Band gap of a local-pseudopotential model of virtual-crystal GaAs0.8Sb0.2 in the zincblende structure

The lattice is face-centred cubic (F4̄3m), with a = 5.74 Å. In conventional axes, a primitive cell has Ga at (0, 0, 0), and As0.8Sb0.2 at (1/4, 1/4, 1/4). Reciprocal vectors G = (h, j, l) have integer entries that are all even or all odd, and a position τ has phase G·τ = 2π(hτ₁ + jτ₂ + lτ₃).

In eV, an electron has H = 4.57 |k + G|² + V, where |G|² = h² + j² + l², with no spin–orbit coupling and no cutoff on G. V(G) is the mean of w exp(−iG·τ) over the two atoms' positions τ. The model's form factors w vanish except at these G and their images under symmetry:

G | G² | w of Ga | w of As0.8Sb0.2
(1, 1, 1) | 3 | −2.18 | −4.03
(2, 0, 0) | 4 | −1.55 | −2.92
(2, 2, 0) | 8 | 0.4 | −0.19
(3, 1, 1) | 11 | 0.93 | 0.65

The lowest four bands Eₙ(k) are filled. Bound the gap Δ = min E₅(k) − max E₄(k) over the whole zone.

Bounds on V, |k| and the bands are rounded outwards (lower ones down, upper ones up), and scaled squared distances up. Unless stated otherwise, percentages and bounds on Δ come from the printed numbers.

Each species' structure factor gives the Fourier coefficients:

G | count | Σ exp(−iG·τ), Ga | Σ exp(−iG·τ), As0.8Sb0.2 | V(G)
(1, 1, 1) | 8 | 1 | i | −1.09 − 2.015i
(2, 0, 0) | 6 | 1 | −1 | 0.685
(2, 2, 0) | 12 | 1 | 1 | 0.105
(3, 1, 1) | 24 | 1 | −i | 0.465 − 0.325i

With their counts, the sizes add up to about 37.3, and subdividing the cell proves V ≥ −16.8. Symmetry and time reversal leave 1/48 of the zone, a polyhedron with corners Γ = (0, 0, 0), L = (1/2, 1/2, 1/2), X = (1, 0, 0), U = (1, 1/4, 1/4), K = (3/4, 3/4, 0) and W = (1, 1/2, 0). There |k| ≤ 1.119, so beyond a cutoff H ≥ d(G) = 4.57(|G| − 1.119)² − 16.8. Once every d exceeds 14, the Ritz matrix minus Σ V|G⟩⟨G|V/(d − 14) over omitted waves (Schur) is a lower matrix, whose levels below 14 eV are lower bounds. Where a coarse search puts the edges, the two matrices give:

waves | next G² | least d | E₄ at Γ | E₅ at Γ
27 | 11 | 5 | ≤ 8.82, no lower bound | ≤ 10.03, no lower bound
59 | 16 | 21 | [8.25, 8.47] | [9.53, 9.73]
137 | 27 | 59 | [8.401, 8.415] | [9.674, 9.686]
283 | 43 | 118 | [8.408971, 8.409031] | [9.680730, 9.680775]

With 283 waves, the main points of the zone have these levels.

k | levels for V = 0 | lower bands, roughly | E₄ | E₅
Γ | 0, 13.71 (×8) | −3.5, 8.4, 8.4 | [8.40, 8.41] | [9.68, 9.69]
L | 3.43 (×2), 12.57 (×6) | −2.1, 2.7, 7.5 | [7.54, 7.55] | [10.07, 10.08]
X | 4.57 (×2), 9.14 (×4) | −1.5, 2.5, 6.3 | [6.26, 6.27] | [10.23, 10.24]
W | 5.71 (×4), 14.85 (×4) | −1.5, 2.8, 5.4 | [5.70, 5.71] | [13.24, 13.25]
U | 5.14 (×3), 9.71 (×2) | −1.6, 2.7, 5.2 | [6.62, 6.63] | [10.80, 10.81]

In between, H(k) − 4.57|k|² is affine in k. So on a tetrahedron, the top Ritz value in the centre's four valence states is convex, and its corner values bound E₄ from above. For E₅, add to the lower matrix a large multiple of the projector on the centre's four lowest states. That has rank four, so the least eigenvalue μ is still at most E₅. For any point c, μ − 4.57|k − c|² is concave in k, so its least value at the corners bounds the whole cell. With rounded entries, twelve tetrahedra give E₅ ≥ 9.14:

corners (worst 6 cells) | μ there | c | 4.57 × squared distance to c | least difference
(1/2, 1/4, 0), L, U, W | 11.80, 9.21, 10.32, 12.75 | (0.59, 0.46, 0.46) | 1.21, 0.06, 1.18, 1.75 | 9.14
(1/2, 1/4, 0), L, K, W | 11.80, 9.22, 10.39, 12.74 | (0.54, 0.54, 0.42) | 1.20, 0.05, 1.21, 1.79 | 9.17
Γ, (1/2, 0, 0), (1/2, 1/8, 1/8), (1/2, 1/4, 0) | 9.19, 10.80, 11.24, 11.68 | Γ | 0, 1.15, 1.29, 1.43 | 9.19
Γ, (1/4, 1/4, 1/4), (1/2, 1/8, 1/8), (1/2, 1/4, 0) | 9.22, 10.13, 11.27, 11.73 | Γ | 0, 0.86, 1.29, 1.43 | 9.22
(1/2, 1/8, 1/8), L, U, (1/2, 1/4, 0) | 11.25, 9.31, 10.41, 11.67 | (0.59, 0.46, 0.46) | 1.07, 0.06, 1.18, 1.21 | 9.23
Γ, (1/4, 1/4, 1/4), (3/8, 3/8, 0), (1/2, 1/4, 0) | 9.23, 10.19, 11.79, 11.93 | Γ | 0, 0.86, 1.29, 1.43 | 9.23

Conversely, E₄ ≥ 8.408971 at Γ and E₅ ≤ 9.680775 there too, so Δ ≤ 1.271804. The slack is the distance to that, as a share of its size. Now bisect the worst cell repeatedly, each half keeping its parent's bound if that is better. Here the corner values and distances aren't rounded.

tetrahedra | max E₄ ≤ | min E₅ ≥ | Δ ≥ | slack | time
3 + 3 | 12.07 | 8.22 | −3.85 | 403% | 0.7 s
12 + 12 | 9.74 | 9.16 | −0.58 | 146% | 3.8 s
50 + 50 | 8.59 | 9.53 | 0.94 | 26% | 14 s
200 + 200 | 8.4134 | 9.6807 | 1.2673 | 0.35% | 62 s
600 + 200 | 8.40905 | 9.68073 | 1.27168 | 0.0097% | 82 s

So 1.27168 ≤ Δ ≤ 1.271804 eV in this model. Before rounding, the cutoff's uncertainty in the two levels behind the upper bound makes up 86% of this interval. Discarding the cells whose bounds rule them out puts the maximum within 0.17 of Γ and the minimum within 0.0017 of Γ, up to symmetry. The direct gap at Γ is at most 9.680775 − 8.408971 = 1.271804, and so within 0.000124 of Δ.

Measured from E₄ at Γ, band 5 at three of these points depends on the form factors as follows.

w set to 0 at | Γ | L | X
no shell | [1.27, 1.29] | [1.66, 1.68] | [1.82, 1.84]
G² = 3 | [0.00, 0.01] | [−0.89, −0.88] | [−3.89, −3.88]
G² = 4 | [1.17, 1.18] | [0.93, 0.94] | [0.79, 0.80]
G² = 8 | [0.93, 0.94] | [1.50, 1.51] | [1.79, 1.80]
G² = 11 | [0.00, 0.01] | [−0.13, −0.12] | [0.63, 0.64]